A one-dimensional mixture of three Bose gases and two Fermi gases with contact repulsion

Spinless particles fill an infinite line, with ħ = 1, total density 1 and pair potentials λc δ(x − x′). We bound the ground-state energy per particle, E, at λ = 0.05, 0.1, 1 and 2.

Species | Density | Mass | c with A | c with B | c with C | c with D | c with E
A (boson) | 0.1 | 1 | 4 | 3 | 0 | 0 | 0
B (boson) | 0.2 | 1 | 3 | 8 | 1 | 0 | 7
C (boson) | 0.3 | 0.5 | 0 | 1 | 8 | 4 | 0
D (fermion) | 0.2 | 5 | 0 | 0 | 4 | – | 2
E (fermion) | 0.2 | 2 | 0 | 7 | 0 | 2 | –

Bounds on E and e(γ) are rounded outwards (lower ones down, upper ones up). Gaps come from the printed numbers.

A Lieb–Liniger gas of density n, inverse mass μ and coupling g has the energy density μn³e(γ)/2, with γ = g/(μn). Here e rises from γ at weak coupling to π²/3, and is enclosed from its integral equation, at the unrounded γ. The lowest state of any symmetry is bosonic, so this is a lower bound for any set of species that share μ and g. Split H into such pieces, where the μ's of those that hold a species add to at most its 1/mass, and the g's of those that hold a pair to at most its λc. The pieces' energies add to a lower bound. Like fermions never meet, so their coupling counts as ∞.

λ | Piece | n | μ | g | γ | e(γ) ≥ | Energy
0.05 | AB | 0.3 | 0.22 | 0.039 | 0.591 | 0.4204 | 0.00125
0.05 | BC | 0.5 | 0.44 | 0.05 | 0.227 | 0.1846 | 0.00508
0.05 | BE | 0.4 | 0.334 | 0.311 | 2.33 | 1.158 | 0.01238
0.05 | CD | 0.5 | 0.164 | 0.2 | 2.44 | 1.193 | 0.01223
0.05 | DE | 0.4 | 0.0359 | 0.1 | 6.96 | 2.038 | 0.00234
0.05 | A | 0.1 | 0.78 | 0.161 | 2.06 | 1.072 | 0.00042
0.05 | C | 0.3 | 1.396 | 0.15 | 0.358 | 0.2754 | 0.00519
0.05 | D | 0.2 | 0.0001 | ∞ | ∞ | 3.289 | 1×10⁻⁶
0.05 | E | 0.2 | 0.1301 | ∞ | ∞ | 3.289 | 0.00171
So E ≥ 0.0406. Unused coupling: AB 0.111, BE 0.039.
0.1 | AB | 0.3 | 0.14 | 0.053 | 1.26 | 0.7610 | 0.00144
0.1 | BC | 0.5 | 0.39 | 0.1 | 0.513 | 0.3738 | 0.00911
0.1 | BE | 0.4 | 0.47 | 0.647 | 3.44 | 1.461 | 0.02197
0.1 | CD | 0.5 | 0.17 | 0.37 | 4.35 | 1.654 | 0.01757
0.1 | DE | 0.4 | 0.0294 | 0.2 | 17.0 | 2.641 | 0.00248
0.1 | A | 0.1 | 0.86 | 0.347 | 4.03 | 1.591 | 0.00068
0.1 | C | 0.3 | 1.44 | 0.33 | 0.764 | 0.5177 | 0.01006
0.1 | D | 0.2 | 0.0006 | ∞ | ∞ | 3.289 | 0.00001
0.1 | E | 0.2 | 0.0006 | ∞ | ∞ | 3.289 | 0.00001
So E ≥ 0.0633. Unused coupling: AB 0.247, BE 0.053, CD 0.03.
1 | AB | 0.3 | 0.067 | 0.45 | 22.4 | 2.776 | 0.0025
1 | BC | 0.5 | 0.43 | 1 | 4.65 | 1.709 | 0.0459
1 | BE | 0.4 | 0.5 | 6.55 | 32.8 | 2.923 | 0.0468
1 | CD | 0.5 | 0.2 | 2.2 | 22.0 | 2.768 | 0.0346
1 | A | 0.1 | 0.933 | 3.55 | 38.0 | 2.970 | 0.0014
1 | C | 0.3 | 1.37 | 4.8 | 11.7 | 2.416 | 0.0447
So E ≥ 0.175. Unused coupling: AB 2.55, BE 0.45, CD 1.8, DE 2.
2 | BC | 0.5 | 0.5 | 2 | 8.00 | 2.146 | 0.0671
2 | BE | 0.4 | 0.5 | 14 | 70.0 | 3.109 | 0.0497
2 | CD | 0.5 | 0.2 | 4.4 | 44.0 | 3.010 | 0.0376
2 | A | 0.1 | 1 | 8 | 80.0 | 3.131 | 0.0016
2 | C | 0.3 | 1.3 | 9.6 | 24.6 | 2.817 | 0.0494
So E ≥ 0.205. Unused coupling: AB 6, CD 3.6, DE 4.

From above, a group of species shares one Lieb–Liniger wavefunction, with μ averaged over its particles and g over its pairs. Groups that overlap are independent, and add the mean field λc n n′ for each two of their species. Separate domains divide the line; n is then the density inside one, and its energy is weighted by its share.

λ | Group | Domain (share) | n | μ | g | γ | e(γ) ≤ | Energy
0.05 | A | 1 (1) | 0.1 | 1 | 0.2 | 2.00 | 1.051 | 0.00053
0.05 | B | 1 (1) | 0.2 | 1 | 0.4 | 2.00 | 1.051 | 0.00420
0.05 | C | 1 (1) | 0.3 | 2 | 0.4 | 0.667 | 0.4641 | 0.01253
0.05 | D | 1 (1) | 0.2 | 0.2 | ∞ | ∞ | 3.290 | 0.00263
0.05 | E | 1 (1) | 0.2 | 0.5 | ∞ | ∞ | 3.290 | 0.00658
Mean field adds 0.03600, so E ≤ 0.0625.
0.1 | A | 1 (0.59) | 10/59 | 1 | 0.4 | 2.36 | 1.1691 | 0.00168
0.1 | C | 1 (0.59) | 30/59 | 2 | 0.8 | 0.787 | 0.53003 | 0.04111
0.1 | E | 1 (0.59) | 20/59 | 0.5 | ∞ | ∞ | 3.2899 | 0.01890
0.1 | B | 2 (0.41) | 20/41 | 1 | 0.8 | 1.64 | 0.91814 | 0.02185
0.1 | D | 2 (0.41) | 20/41 | 0.2 | ∞ | ∞ | 3.2899 | 0.01566
So E ≤ 0.0992.
1 | A | 1 (0.63) | 10/63 | 1 | 4 | 25.2 | 2.827 | 0.0036
1 | C | 1 (0.63) | 10/21 | 2 | 8 | 8.40 | 2.184 | 0.1486
1 | E | 1 (0.63) | 20/63 | 0.5 | ∞ | ∞ | 3.290 | 0.0166
1 | B | 2 (0.37) | 20/37 | 1 | 8 | 14.8 | 2.565 | 0.0749
1 | D | 2 (0.37) | 20/37 | 0.2 | ∞ | ∞ | 3.290 | 0.0192
So E ≤ 0.263.
2 | A | 1 (0.64) | 5/32 | 1 | 8 | 51.2 | 3.048 | 0.0037
2 | C | 1 (0.64) | 15/32 | 2 | 16 | 17.1 | 2.644 | 0.1743
2 | E | 1 (0.64) | 5/16 | 0.5 | ∞ | ∞ | 3.290 | 0.0161
2 | B | 2 (0.36) | 5/9 | 1 | 16 | 28.8 | 2.879 | 0.0889
2 | D | 2 (0.36) | 5/9 | 0.2 | ∞ | ∞ | 3.290 | 0.0203
So E ≤ 0.304.

Method | λ = 0.05 | λ = 0.1 | λ = 1 | λ = 2
E ≥, pieces of one species (0.1 s per λ) | 0.0264 | 0.0377 | 0.090 | 0.100
E ≥, pieces of up to two species (0.1 s) | 0.0406 | 0.0633 | 0.175 | 0.205
E ≥, pieces of up to three species (0.1 s) | 0.0406 | 0.0633 | 0.175 | 0.205
E ≥, pieces of up to four species (0.1 s) | 0.0406 | 0.0633 | 0.175 | 0.205
E ≥, pieces of up to five species (0.1 s) | 0.0406 | 0.0633 | 0.175 | 0.205
E ≤, all independent | 0.0625 | 0.1098 | 0.811 | 1.541
E ≤, one group | 1.7108 | 1.7108 | 1.711 | 1.711
E ≤, all apart | 0.2312 | 0.3315 | 0.950 | 1.137
E ≤, best grouping | 0.0625 | 0.0992 | 0.263 | 0.304
best gap/upper bound | 35% | 36% | 33% | 33%